A two-dimensional donor in a lens-shaped cavity and an electric field

Hard parabolas keep an electron to r + z < 2 and r − z < 3, with H = −½∇² − 1/r − z, in effective atomic units. Enclose E, the lowest level that is odd in y, in the continuum (y, z) plane.

Bounds are rounded outwards (lower ones down, upper ones up), as are the least and greatest ratios before they are added. Gaps come from the printed numbers.

The cavity runs from z = −1.5 to 1, so the free atom gives E ≥ −2/9 − 1.

With ξ = r + z, η = r − z and ψ = y f(ξ)g(η), r(H − ε)ψ/ψ = α(ξ) + β(η) − 1, where
  αf = −ξf″ − 1.5f′ + (−0.25ξ² − ½εξ)f,
  βg = −ηg″ − 1.5g′ + (0.25η² − ½εη)g.
For positive f and g that vanish at the wall, min α + min β ≥ 1 proves E ≥ ε, and max α + max β ≤ 1 proves E ≤ ε, since (H − ε)ψ/ψ then has one sign (Barta). Put ξ = 2t in f and η = 3t in g, with derivatives in t from now on. When a quotient's numerator and denominator are expanded in t^j(1 − t)^(n − j), it is a weighted mean of the ratios of their coefficients.

At ε = 1.4:
  αf = −½t f″ − 0.75f′ − (1.4t + t²)f, and a finite α needs f″(1) = −(3/2)f′(1),
  f = (1 − t)(5 + t − 2t²) = 5 − 4t − 3t² + 2t³,
  α = (3 + 3.5t − 6.4t² + 1.8t³ + 2t⁴)/(5 + t − 2t²),
  with ratios 3/5 ≈ 0.600, 15.5/21 ≈ 0.738, 22.1/31 ≈ 0.713, 11.5/19 ≈ 0.605, 3.9/4 ≈ 0.975.
  6βg = −2t g″ − 3g′ − (12.6t − 13.5t²)g, and a finite β needs g″(1) = −(3/2)g′(1),
  g = (1 − t)(14 − t − 12t² + 9t³ − 2t⁴) = 14 − 15t − 11t² + 21t³ − 11t⁴ + 2t⁵,
  β = (45 − 21.4t − 84.4t² + 247.7t³ − 275.4t⁴ + 146.7t⁵ − 27t⁶)/[6(14 − t − 12t² + 9t³ − 2t⁴)],
  with ratios 45/84 ≈ 0.536, 248.6/498 ≈ 0.499, 483.6/1158 ≈ 0.418, 596.1/1386 ≈ 0.430, 422.3/918 ≈ 0.460, 164.4/324 ≈ 0.507, 31.2/48 ≈ 0.650.
Since 0.60 + 0.41 > 1, E ≥ 1.4.

At ε = 1.8:
  αf = −½t f″ − 0.75f′ − (1.8t + t²)f,
  f = (1 − t)(5 + t − 2t²) = 5 − 4t − 3t² + 2t³,
  α = (3 + 1.5t − 6.8t² + 2.6t³ + 2t⁴)/(5 + t − 2t²),
  with ratios 3/5 ≈ 0.6000, 13.5/21 ≈ 0.6429, 15.7/31 ≈ 0.5065, 5.5/19 ≈ 0.2895, 2.3/4 ≈ 0.5750.
  βg = −(1/3)t g″ − 0.5g′ − (2.7t − 2.25t²)g,
  g = (1 − t)(6 + 2t − 7t² + 3t³) = 6 − 4t − 9t² + 10t³ − 3t⁴,
  β = (2 + 0.8t − 9.9t² + 23.4t³ − 23.85t⁴ + 6.75t⁵)/(6 + 2t − 7t² + 3t³),
  with ratios 2/6 ≈ 0.3333, 10.8/32 ≈ 0.3375, 13.3/61 ≈ 0.2180, 18.5/54 ≈ 0.3426, 6.45/23 ≈ 0.2804, −0.8/4 ≈ −0.2000.
Since 0.643 + 0.343 < 1, E ≤ 1.8.

Polynomials fitted to flatten α and β do better, and are checked exactly. Numerical solutions guide the fits and each ε. The ranges are taken at ε ≈ E, and gaps are relative to the rise 1.83 above the free level. Degree 2 gave no enclosure.
degree | range of α | range of β | lower | upper | relative gap | seconds
3 | 0.16 | 0.62 | 1.2 | 2.7 | 0.82 | 0.2
4 | 0.10 | 0.11 | 1.47 | 1.75 | 0.15 | 0.1
6 | 9.8e-4 | 0.0053 | 1.6058 | 1.6140 | 0.0045 | 0.1
8 | 1.9e-6 | 8.0e-5 | 1.60981 | 1.60992 | 6.0e-5 | 0.2
11 | 2.6e-9 | 1.3e-7 | 1.60986630 | 1.60986649 | 1.0e-7 | 0.2
α and β approach the separation constants 0.6154 and 0.3846 (uncertified).

Varying the coefficient of z:
coefficient of z | lower | upper
1 | 1.07904 | 1.07905
0 | 1.38423 | 1.38424
−1 | 1.60986 | 1.60987
−2 | 1.75715 | 1.75716
E is concave in that coefficient, so at −1 the chords give −0.226 ≤ ⟨z⟩ ≤ −0.147.